Consistent marginals for the spin-1 Heisenberg comb with a field along z

Each cell n ∈ ℤ has spins aₙ and bₙ of length 1 (ħ = 1), and

H = Σₙ [aₙ·aₙ₊₁ + 0.5 aₙ·bₙ − 3 (aᶻₙ + bᶻₙ)].

Bound the ground-state energy per cell, e, by requiring a cluster's density matrix to look translation invariant.

Gaps and percentages come from the printed, rounded numbers.

On the consecutive sites a₁, b₁, a₂, b₂, a₃, b₃ (written a₁…b₃), sharing each term equally among its copies gives

K = (1/2) (a₁·a₂ + a₂·a₃) + (1/6) (a₁·b₁ + a₂·b₂ + a₃·b₃) − aᶻ₁ − aᶻ₂ − aᶻ₃ − bᶻ₁ − bᶻ₂ − bᶻ₃,

whose translates add up to H. The lowest sectors of K begin at −4.704 for total Sᶻ = 3 (50 states), −5.368 for 4 (21) and −5.185 for 5 (6). So e ≥ −5.368 (bounds are verified and rounded outwards). Averaged over translations, the true state has the same reduced density matrix (marginal) on a₁…b₂ and a₂…b₃, and minimizing ⟨K⟩ under that condition raises the bound to −5.071. To see what matters, each row below requires one more operator to have the same mean on all its copies in the cluster. Each was picked for its gain and simplicity, from up to 13 tried at that step.

operator | copies' means in the previous optimal density matrix | e ≥ | part of the full gain so far
aᶻₙ | 0.75, −0.46, 0.75 | −5.094 | 92%
(aᶻₙ)² | 0.50, 0.63, 0.50 | −5.074 | 99%

The multipliers of these conditions add terms that cancel between translates. Rounded, they give the certificate

K′ = 0.5 a₁·a₂ + 0.5 a₂·a₃ + 0.15 a₁·b₁ + 0.2 a₂·b₂ + 0.15 a₃·b₃ − 0.7 aᶻ₁ − 1.6 aᶻ₂ − 0.7 aᶻ₃ − bᶻ₁ − bᶻ₂ − bᶻ₃ − 0.15 (aᶻ₁)² + 0.3 (aᶻ₂)² − 0.15 (aᶻ₃)².

On |1, 1, 1, 1, 1, 0⟩, |1, 1, 1, 1, 0, 1⟩, |1, 1, 1, 0, 1, 1⟩, |1, 1, 0, 1, 1, 1⟩, |1, 0, 1, 1, 1, 1⟩, |0, 1, 1, 1, 1, 1⟩ the matrix is [[−3.65, 0.15, 0, 0, 0, 0], [0.15, −4.3, 0, 0.5, 0, 0], [0, 0, −3.7, 0.2, 0, 0], [0, 0.5, 0.2, −4.4, 0, 0.5], [0, 0, 0, 0, −3.65, 0.15], [0, 0, 0, 0.5, 0.15, −4.3]]. The lowest sectors of K′ begin at −4.839 for total Sᶻ = 3, −5.073 for 4 and −5.082 for 5. So e ≥ −5.082. The last row's −5.074 uses the multipliers before rounding, and the full −5.071 uses all the conditions, in separate certificates.

Matrix-product states of bond dimension χ give e ≤ −4.960 (χ = 2), −4.974 (χ = 4), −4.976 (χ = 8) and −4.977 (χ = 16 to 32). The best product state found has −4.810, so the correlation energy is about 0.167. The table's three lower bounds impose no condition, equal means for the terms of H, and equal marginals. The gap from the third to −4.977 is given relative to the correlation energy.

best cluster tried of each length | states | no condition | terms of H | marginals | gap | time
a₁b₁a₂ | 27 | −5.329 | −5.289 | −5.289 | 187% | 0.05 s
a₁…b₂ | 81 | −5.281 | −5.281 | −5.281 | 182% | 0.07 s
a₁…a₃ | 243 | −5.493 | −5.091 | −5.072 | 57% | 0.2 s
a₁…b₃ | 729 | −5.368 | −5.091 | −5.071 | 56% | 1 s

Hence −5.071 ≤ e ≤ −4.977. The lower bound comes from the marginals on a₁…b₃, by a separate certificate that is not printed. On a₁…b₃, operators outside H close 18% of the gap left at −5.091.

uncertified mean | optimum on 6 spins | trial state
aₙ·aₙ₊₁ | −1.042 | −0.695
aₙ·bₙ | 0.208 | 0.338
aᶻₙ | 0.393 | 0.496
bᶻₙ | 0.985 | 0.987
(aᶻₙ)² | 0.586 | 0.608

The optimum has entropy 0.57 bits on a₁…b₃ but 1.46 on a₁…b₂, a drop that no translation-invariant state can have.

With coefficient g on O = aᶻₙ + bᶻₙ, equal marginals within a₁…b₃ and freshly optimized trial states with χ ≤ 16 give:

g | e ≥ | e ≤ | product state | gap | ⟨O⟩ at the optimum | in the trial state
−0.75 | −2.364 | −2.284 | −1.915 | 22% | 0.883 | 0.882
−1.5 | −3.140 | −3.039 | −2.708 | 31% | 1.127 | 1.105
−3 | −5.071 | −4.977 | −4.810 | 56% | 1.378 | 1.484
−4.5 | −7.5206 | −7.5032 | −7.5005 | 644% | 1.667 | 1.920
−6 | −10.500001 | −10.499999 | −10.500000 | too little correlation energy | 2.000 | 2.000